Bounds on the magnetization curve of the spin-1/2 Heisenberg antiferromagnet on the centred pyrochlore lattice, J = (1, 1/3)

Spins 1/2 sit on the infinite centred pyrochlore lattice (an extra site inside every tetrahedron). Its 3D cell has six sites (A1 to A4, B1, B2), and A2(0,1,0) is A2 shifted by (0,1,0) cells. Each cell's 20 bonds form two symmetry classes:
class 1, J₁ = 1: A1–A2, A1–A2(0,1,0), A1–A3, A1–A3(1,0,0), A1–A4, A1–A4(0,0,−1), A2–A3, A2–A3(1,−1,0), A2–A4, A2–A4(0,−1,−1), A3–A4, A3–A4(−1,0,−1) (making a connected net)
class 2, J₂ = 1/3: A1–B1, A1–B2, A2–B1(0,−1,0), A2–B2, A3–B1(−1,0,0), A3–B2, A4–B1(0,0,1), A4–B2 (spokes, making a connected net)
H = Σ J Sᵢ·Sⱼ − h Σ Sᶻᵢ counts each bond once, with ħ = 1. Bound the ground-state energy per site e at every h ≥ 0, and the field h* at which all spins become polarized.

Decimal bounds and ranges are rounded outwards (lower ends down, upper ends up), the cone's coefficient of sin²θ up and its highest h down. Gaps and the trial energy's size come from the rounded bounds.

Let c₁, c₂ be the mean of ⟨S·S⟩ over each class, and m that of ⟨Sᶻ⟩, which by site letter is m = (2/3)m(A) + (1/3)m(B). Then e = 2c₁ + (4/9)c₂ − hm. A piece with total spin T has Tᶻ ≤ T, so any rising line under its levels, plotted against T, is an operator inequality in Tᶻ. Averaged over the piece's symmetry copies, it holds for these means in any state. S₁, S₂, … are a piece's spins as listed, and a sum of spins shares its letter with its quantum number.

The bond A1–A2 has levels −3/4, 1/4 at T = 0, 1, so c₁ ≥ max[−3/4, 2m(A) − 3/4].
The bond A1–B1 likewise gives c₂ ≥ max[−3/4, m(A) + m(B) − 3/4].
(a) On the 5-site simplex {A1, A2, A3, A4, B2}, T = S₁+…+S₅ gives (the sum of all pairs' products among S₁, S₂, S₃, S₄, S₅) = (1/2)T(T+1) − 15/8. Its lowest level for each T is −3/2, 0, 5/2 at T = 1/2, 3/2, 5/2, and Tᶻ averages to 4m(A) + m(B). So
  6c₁ + 4c₂ ≥ max[−3/2, 6m(A) + (3/2)m(B) − 9/4, 10m(A) + (5/2)m(B) − 15/4].
(b) On the 5-site simplex {B1, A1, A2(0,1,0), A3(1,0,0), A4(0,0,−1)}, K = S₂+S₃+S₄+S₅ and T = S₁+K give −2S₁·K + S₂·S₃ + S₂·S₄ + S₂·S₅ + S₃·S₄ + S₃·S₅ + S₄·S₅ = −T(T+1) + (3/2)K(K+1) − 3/4. Its lowest level for each T is −3/2, −3/2, −1/2 at T = 1/2, 3/2, 5/2, and Tᶻ averages to 4m(A) + m(B). So
  6c₁ − 8c₂ ≥ max[−3/2, 4m(A) + m(B) − 3].

Minimizing e under these, with c₁ ≤ 1/4, c₂ ≤ 1/4, |m(A)| ≤ 1/2 and |m(B)| ≤ 1/2, gives a broken line:
h | optimal c₁, c₂ | optimal m(A), m(B) | e ≥
0 to 7/3 | −1/4, 0 | 0, 1/2 | −1/2 − (1/6)h
7/3 to 13/3 | −1/12, 1/8 | 1/4, 1/2 | −1/9 − (1/3)h
above 13/3 | 1/4, 1/4 | 1/2, 1/2 | 11/18 − (1/2)h
As e is concave in h, and its slope is at least −1/2, only the corners need proof, each by a positive combination of the inequalities:
  h = 0: e = (14/27)(3c₁ + 2c₂) + (4/27)(3c₁ − 4c₂) ≥ −7/18 − 1/9 = −1/2
  h = 7/3: e = (7/18)(−m(B)) + (7/54)(12c₁ + 8c₂ − 12m(A) − 3m(B)) + (4/27)(3c₁ − 4c₂) ≥ −7/36 − 7/12 − 1/9 = −8/9
  h = 13/3: e = (13/18)(−m(B)) + (7/54)(12c₁ + 8c₂ − 20m(A) − 5m(B)) + (2/27)(6c₁ − 8c₂ − 4m(A) − m(B)) ≥ −13/36 − 35/36 − 2/9 = −14/9

Trial states give upper bounds. In the cone state the spins have azimuth 0° at A1, 150° at A2, 150° at A3, 300° at A4, 180° at B1, 330° at B2, advancing by 0°, 210° and 90° per cell along the axes, and one polar angle θ. So e ≤ −0.1711 sin²θ + (11/18) cos²θ − (1/2)h cos θ, which is least at cos θ ≈ 0.3196 h, up to 1.
State 1 has A1 and A2 down and the rest up: c₁ = −1/12, c₂ = 0 and m = 1/6, so e ≤ −1/6 − (1/6)h.
State 2 has A1 down and the rest up: c₁ = 0, c₂ = 1/8 and m = 1/3, so e ≤ 1/18 − (1/3)h.
State 3 has all spins up: c₁ = 1/4, c₂ = 1/4 and m = 1/2, so e ≤ 11/18 − (1/2)h.

The pieces are added one at a time below. Gaps are relative to 0.171, the size of the trial energy at h = 0. The last column is what the inequalities allow once e is at most the trial energy, before that is rounded.
h | e ≥ from bonds | with (a) | with (b) | e ≤ | gap | m over its saturated value
0 | −1.834 | −0.723 | −0.500 | −0.171 (cone) | 192% | ≤ 0.62
1 | −1.834 | −0.889 | −0.667 | −0.333 (state 1) | 195% | ≤ 0.74
2 | −1.945 | −1.056 | −0.834 | −0.611 (state 2) | 130% | 0.11 to 0.81
3 | −2.112 | −1.223 | −1.112 | −0.944 (state 2) | 98% | 0.29 to 0.92
4 | −2.278 | −1.556 | −1.445 | −1.388 (state 3) | 33% | 0.60 to 1.00

Above h = 13/3 the lower bound equals the polarized state's energy, so h* ≤ 13/3 < 4.334. The cone is lower than that state up to h = 3.128. Small tilts εu, with u = 1, 0, 0, −1, 0, 0 on A1, A2, A3, A4, B1, B2, do better. As Σ(uᵢ − uⱼ)² is 16 and 4 by class, they change a cell's energy by ε²/2 times hΣSᵢuᵢ² − ΣJSᵢSⱼ(uᵢ − uⱼ)² = h − 13/3, which is negative for h < 13/3. So h* = 13/3 exactly.